Anticommuting sets for the Ising model in a tilted field on an infinite decorated chain of three sites per cell

Each site has a spin ½ with Pauli matrices X, Y, Z, and a string is a product of these. H is the sum of h over all shifts of the site numbers by multiples of 3. Enclose the ground-state energy per cell, e₀, for
  (a) h = −2Z₁Z₂ − 2Z₁Z₃ − 2Z₂Z₆ − 2Z₃Z₆ − 5X₁ − 5X₂ − 5X₃ − Z₁ − Z₂ − Z₃
  (b) h = 2Z₁Z₂ + 2Z₁Z₃ + 2Z₂Z₆ + 4Z₃Z₆ − 3X₁ − X₂ − X₃ − Z₁ − Z₂ − Z₃
  (c) h = 2Z₁Z₂ + Z₁Z₃ + Z₂Z₆ + 3Z₃Z₆ − 5X₁ − 2X₂ − 2X₃ − Z₁ − Z₂ − Z₃

Bounds are rounded outwards (lower ones down, upper ones up). Percentages come from the rounded numbers as printed.

(a) Giving each term its own lowest eigenvalue, e₀ ≥ −26. After averaging the state over shifts, a string and its shifts have the same mean. These terms anticommute:
  Z₁Z₂ with X₁, X₂
  Z₁Z₃ with X₁, X₃
  Z₂Z₆ with X₂, X₆
  Z₃Z₆ with X₃, X₆
  X₁ with Z₁
  X₂ with Z₂
  X₃ with Z₃
A sum Σ aP of mutually anticommuting strings squares to Σ a², so it is at least −√(Σ a²). Splitting the terms into such groups,
  −5X₁ − 2Z₁Z₂ ≥ −√(25 + 4) = −√29
  −5X₂ − 2Z₂Z₆ ≥ −√(25 + 4) = −√29
  −5X₃ − 2Z₁Z₃ ≥ −√(25 + 4) = −√29
  −Z₁ − Z₂ − Z₃ − 2Z₃Z₆ ≥ −5 (term by term)
and e₀ ≥ −5 − 3√29 ≥ −21.1555.

Putting a = ⟨P⟩ gives Σ⟨P⟩² ≤ 1 on any such set. These inequalities can be added with weights, even where the sets overlap. The weighted sets
  3 × {X₁, Z₁}
  3 × {X₂, Z₂}
  4 × {Z₁Z₂, X₁}
  2 × {Z₁Z₂, X₂}
  3 × {X₃, Z₃}
  4 × {Z₁Z₃, X₁}
  2 × {Z₁Z₃, X₃}
  6 × {Z₂Z₆, X₂}
  6 × {Z₃Z₆, X₃}
add up to 6⟨Z₁Z₂⟩² + 6⟨Z₁Z₃⟩² + 6⟨Z₂Z₆⟩² + 6⟨Z₃Z₆⟩² + 11⟨X₁⟩² + 11⟨X₂⟩² + 11⟨X₃⟩² + 3⟨Z₁⟩² + 3⟨Z₂⟩² + 3⟨Z₃⟩² ≤ 33. By Cauchy–Schwarz, with each squared coupling divided by its coefficient in that sum,
  ⟨h⟩² ≤ 33·(4/6 + 4/6 + 4/6 + 4/6 + 25/11 + 25/11 + 25/11 + 1/3 + 1/3 + 1/3) = 346,
so e₀ ≥ −√346 ≥ −18.6011.

For an upper bound, take these blocks side by side (unnormalized, with Z = 1 on ↑), repeated every three sites:
  6|↑↑⟩ + 3|↑↓⟩ + 3|↓↑⟩ + 2|↓↓⟩ on sites 1 and 2, with ⟨X₁⟩ = ⟨X₂⟩ = 24/29, ⟨Z₁⟩ = ⟨Z₂⟩ = 16/29, ⟨Z₁Z₂⟩ = 11/29
  3|↑⟩ + |↓⟩ on site 3, with ⟨X₃⟩ = 3/5, ⟨Z₃⟩ = 4/5
A term's mean is the product of its parts' means in the blocks. This gives ⟨h⟩ = −2·(11/29) − 2·(16/29)·(4/5) − 2·(16/29)·(4/5) − 2·(4/5)·(4/5) − 5·(24/29) − 5·(24/29) − 5·(3/5) − 16/29 − 16/29 − 4/5 ≤ −16.9834.

Hence −18.6011 ≤ e₀ ≤ −16.9834, a gap of 9.5% of the trial energy's depth below the spectrum's mean (at 0). A ring of 12 sites gives −17.117 (uncertified).

(b) Term by term, e₀ ≥ −18. Grouping the terms,
  −3X₁ + 2Z₁Z₂ ≥ −√(9 + 4) = −√13
  −X₂ + 2Z₂Z₆ ≥ −√(1 + 4) = −√5
  −X₃ + 4Z₃Z₆ ≥ −√(1 + 16) = −√17
  −Z₁ − Z₂ − Z₃ + 2Z₁Z₃ ≥ −5 (term by term)
and e₀ ≥ −5 − √5 − √13 − √17 ≥ −14.9648.

The weighted sets
  1 × {X₁, Z₁}
  1 × {X₂, Z₂}
  2 × {Z₁Z₂, X₁}
  1 × {X₃, Z₃}
  2 × {Z₁Z₃, X₁}
  2 × {Z₂Z₆, X₂}
  4 × {Z₃Z₆, X₃}
add up to 2⟨Z₁Z₂⟩² + 2⟨Z₁Z₃⟩² + 2⟨Z₂Z₆⟩² + 4⟨Z₃Z₆⟩² + 5⟨X₁⟩² + 3⟨X₂⟩² + 5⟨X₃⟩² + ⟨Z₁⟩² + ⟨Z₂⟩² + ⟨Z₃⟩² ≤ 13. By Cauchy–Schwarz,
  ⟨h⟩² ≤ 13·(4/2 + 4/2 + 4/2 + 16/4 + 9/5 + 1/3 + 1/5 + 1 + 1 + 1) = 598/3,
so e₀ ≥ −14.1186.

For an upper bound, start from the uniform mixture with X₁ = X₂ = 1, Z₃Z₆ = −1, repeated every three sites. With c = cos θ and s = sin θ, U = exp(iθG/2) has U†PU = cP + i·sPG if P anticommutes with G. Apply U, with all its repeats, in turn for
  G = Y₂Z₆, c₁ = 3/5, s₁ = −4/5
  G = Y₁Z₃, c₂ = 3/5, s₂ = −4/5
  G = Z₁Y₂, c₃ = 24/25, s₃ = −7/25
Only products of the fixed strings have nonzero means in the starting state, so ⟨Z₁Z₂⟩ = −s₁s₂c₃ + c₁s₃ = −489/625, ⟨Z₁Z₃⟩ = s₂ = −4/5, ⟨Z₂Z₆⟩ = s₁c₃ − c₁s₂s₃ = −564/625, ⟨Z₃Z₆⟩ = −1, ⟨X₁⟩ = c₂c₃ = 72/125, ⟨X₂⟩ = c₁c₃ + s₁s₂s₃ = 248/625, ⟨X₃⟩ = ⟨Z₁⟩ = ⟨Z₂⟩ = ⟨Z₃⟩ = 0. This gives ⟨h⟩ = 2·(−489/625) + 2·(−4/5) + 2·(−564/625) + 4·(−1) − 3·(72/125) − 248/625 = −11.0944.

Hence −14.1186 ≤ e₀ ≤ −11.0944, a gap of 27% of the trial energy's depth below the spectrum's mean (at 0). A ring of 12 sites gives −11.238.

(c) Term by term, e₀ ≥ −19. Grouping the terms,
  −5X₁ + 2Z₁Z₂ ≥ −√(25 + 4) = −√29
  −2X₂ − Z₂ ≥ −√(4 + 1) = −√5
  −2X₃ + 3Z₃Z₆ ≥ −√(4 + 9) = −√13
  −Z₁ − Z₃ + Z₁Z₃ + Z₂Z₆ ≥ −4 (term by term)
and e₀ ≥ −4 − √5 − √13 − √29 ≥ −15.2268.

The weighted sets
  3 × {X₁, Z₁}
  3 × {X₂, Z₂}
  7 × {Z₁Z₂, X₁}
  2 × {X₃, Z₃}
  3 × {Z₁Z₃, X₁}
  3 × {Z₂Z₆, X₂}
  7 × {Z₃Z₆, X₃}
add up to 7⟨Z₁Z₂⟩² + 3⟨Z₁Z₃⟩² + 3⟨Z₂Z₆⟩² + 7⟨Z₃Z₆⟩² + 13⟨X₁⟩² + 6⟨X₂⟩² + 9⟨X₃⟩² + 3⟨Z₁⟩² + 3⟨Z₂⟩² + 2⟨Z₃⟩² ≤ 28. By Cauchy–Schwarz,
  ⟨h⟩² ≤ 28·(4/7 + 1/3 + 1/3 + 9/7 + 25/13 + 4/6 + 4/9 + 1/3 + 1/3 + 1/2) = 22030/117,
so e₀ ≥ −13.7220.

For an upper bound, start from the uniform mixture with X₁ = X₂ = 1, Z₃Z₆ = −1, repeated every three sites. Apply U, with all its repeats, in turn for
  G = Y₁Z₂, c₁ = 24/25, s₁ = −7/25
  G = Y₂, c₂ = 12/13, s₂ = 5/13
  G = Y₂Z₆, c₃ = 24/25, s₃ = −7/25
Then ⟨Z₁Z₂⟩ = s₁c₂c₃ = −2016/8125, ⟨Z₁Z₃⟩ = ⟨X₃⟩ = ⟨Z₁⟩ = ⟨Z₃⟩ = 0, ⟨Z₂Z₆⟩ = c₁c₂s₃ = −2016/8125, ⟨Z₃Z₆⟩ = −1, ⟨X₁⟩ = c₁ = 24/25, ⟨X₂⟩ = c₁c₂c₃ = 6912/8125, ⟨Z₂⟩ = c₁s₂c₃ = 576/1625. This gives ⟨h⟩ = 2·(−2016/8125) − 2016/8125 + 3·(−1) − 5·(24/25) − 2·(6912/8125) − 576/1625 ≤ −10.6002.

Hence −13.7220 ≤ e₀ ≤ −10.6002, a gap of 29% of the trial energy's depth below the spectrum's mean (at 0). A ring of 12 sites gives −11.270.